The Hartree–Fock weight in PNO, from energy moments

PNO is linear, in the order P–N–O along z. It has P–N = 1.53 Å and N–O = 1.18 Å. Ĥ is the Coulomb Hamiltonian of 10 electrons (20 more are frozen) in 8 orbitals: 2π⁴ 9σ² 3π⁴ of Hartree–Fock (RHF) in cc-pVDZ, and the span of their 3 most occupied MP2 natural virtuals. Its rounded integrals define a finite-basis problem, not the continuum one. Energies are in mEh, with totals counted from E(RHF) = −469.950 Eh. The Fock levels are 2π −677, 9σ −581 (84% on P), 3π −368 (50% on P), 4π 118 (43% on P) and 10σ 347 (74% on P). Percentages are uncertified weights of orbitals on atoms and, below, of vectors in excitations i → a of the RHF determinant (only the largest are listed).

ψ is the lowest of 326 ¹A₁ states (in C₂v), with energy E₀. Bound w = |⟨Φ|ψ⟩|², for the RHF determinant Φ, from its Lanczos coefficients a_k (diagonal) and b_k, which encode its energy moments, and a sharp floor under the second level. Bounds are rounded outwards. Widths are taken from the printed bounds; other table entries, intermediate steps and diagnostics use unrounded values.

As exceptions, (V/D)², the share of the variance and the share of the slack come from the printed numbers.

The second ¹A₁ level (90% 3π → 4π), rounded down, is β = 72. A verified Cholesky factorization of Ĥ − β plus a rank-one term proves that only ψ lies below it (this step needs the whole matrix, and is not timed below). So w is Φ's whole weight below 72. These are the heaviest excitations in ψ, each with the norm V and mean energy D of its part of ĤΦ, and the first-order weight (V/D)² (all uncertified):
excitation | coupling V | energy D | (V/D)² | weight in ψ
3π² → 4π² | 258 | 885 | 0.085 | 0.073
2π² → 4π² | 210 | 1354 | 0.024 | 0.020
9σ 3π → 4π 10σ | 142 | 1207 | 0.014 | 0.0066
2π² 3π → 4π³ | 0 | – | 0 | 0.0031
9σ² → 4π² | 65 | 963 | 0.0046 | 0.0026

Their V² make up 91% of the variance, b₁² = 385.57². With a₁ = 0, Cantelli's inequality gives w ≥ 72²/(72² + 385.57²) ≈ 0.033. Next, a₂ = 1306.15, so the Ritz values are 653.075 ∓ √(653.075² + 385.57²) = −105.33 and 1411.48. As E₀ is below the first, averaging (Ĥ − 1411.48)² in Φ gives w ≤ (385.57² + 1411.48²)/1516.81² ≈ 0.931 (Gauss). For the other side, the pivots of the Lanczos matrix minus β start from d₁ = −72, with d₂ = 1306.15 − 72 + 385.57²/72 = 3298.9. Closing the chain with a* = β + b₂²/d₂ = 72 + 712.27²/3298.9 = 225.8 makes β an eigenvalue, with the levels −269.6, 72 and 1729.5 (Gauss–Radau) and the lowest eigenvector (1, −0.6991, 1.0053). No spectrum with these moments has less weight below β (Chebyshev–Markov–Stieltjes), so w ≥ 1/(1 + 0.6991² + 1.0053²) ≈ 0.400.

Repeating this for 10 steps (0.8 ms to find a_k and b_k), the lowest levels also enclose E₀ (Lehmann, Ritz). The last column uses the uncertified w = 0.8773:
k | a_k | b_k | d_k | a* | E₀ ≥ | E₀ ≤ | w ≥ | w ≤ | width/(1 − w)
1 | 0 | 386 | −72 | −1993 | −2064.9 | 0 | 0.033 | 1 | 7.9
2 | 1306 | 712 | 3299 | 226 | −269.6 | −105.3 | 0.400 | 0.931 | 4.3
3 | 2198 | 1067 | 1973 | 649 | −159.6 | −122.8 | 0.696 | 0.901 | 1.7
4 | 2494 | 1132 | 1845 | 767 | −137.6 | −127.5 | 0.815 | 0.887 | 0.59
5 | 2769 | 1514 | 2002 | 1216 | −132.6 | −128.8 | 0.851 | 0.882 | 0.25
6 | 3292 | 1253 | 2076 | 828 | −130.5 | −129.3 | 0.868 | 0.880 | 0.098
7 | 2685 | 1488 | 1857 | 1265 | −129.97 | −129.52 | 0.8737 | 0.8784 | 0.038
8 | 3117 | 1531 | 1852 | 1337 | −129.79 | −129.59 | 0.8756 | 0.8779 | 0.019
9 | 3116 | 1349 | 1779 | 1095 | −129.708 | −129.634 | 0.87655 | 0.87753 | 0.0080
10 | 2919 | 1511 | 1824 | 1324 | −129.680 | −129.647 | 0.87693 | 0.87739 | 0.0037

At k = 3, 88% of the slack is in the lower bound, whose spectrum puts 0.23 at 72. The true second level has no weight, and the heaviest excited levels have 0.013 at 453 (52% 2π → 4π), 0.016 at 691 (30% 3π² → 4π²) and 0.011 at 1224 (20% 9σ² → 10σ²), uncertified. Lowering β to −29 or −89 would leave w ≥ 0.410 or 0.072. Knowing E₀ = −129.66 would give Eckart's w ≥ 72/201.66 ≈ 0.357, and Gordon's w ≤ 1/(1 + (129.66/385.57)²) ≈ 0.899, and then [0.793, 0.884] at k = 2, [0.855, 0.880] at k = 3 and [0.8708, 0.8782] at k = 4.

Varying P–N, with new orbitals each time:
P–N | b₁ | a₂ | b₂ | β | w ≥ (Cantelli) | w at k = 2 | w later | heaviest excitation
1.30 Å | 356 | 1402 | 678 | 159 | 0.166 | [0.636, 0.946] | [0.9098, 0.9123] at k = 7 | 5.1% 3π² → 4π²
1.53 Å | 386 | 1306 | 712 | 72 | 0.033 | [0.400, 0.931] | [0.8737, 0.8784] at k = 7 | 7.3% 3π² → 4π²
1.80 Å | 411 | 1234 | 746 | −20 | none | [0.132, 0.917] | [0.8325, 0.8356] at k = 9 | 9.8% 3π² → 4π²
2.10 Å | 411 | 1179 | 765 | −98 | none | [0.004, 0.911] | [0.7802, 0.7852] at k = 9 | 12% 3π² → 4π²
2.40 Å | 396 | 1147 | 772 | −151 | none | [0, 0.912] | [0.7041, 0.7074] at k = 11 | 16% 3π² → 4π²

So w falls at each step from 1.30 Å to 2.40 Å.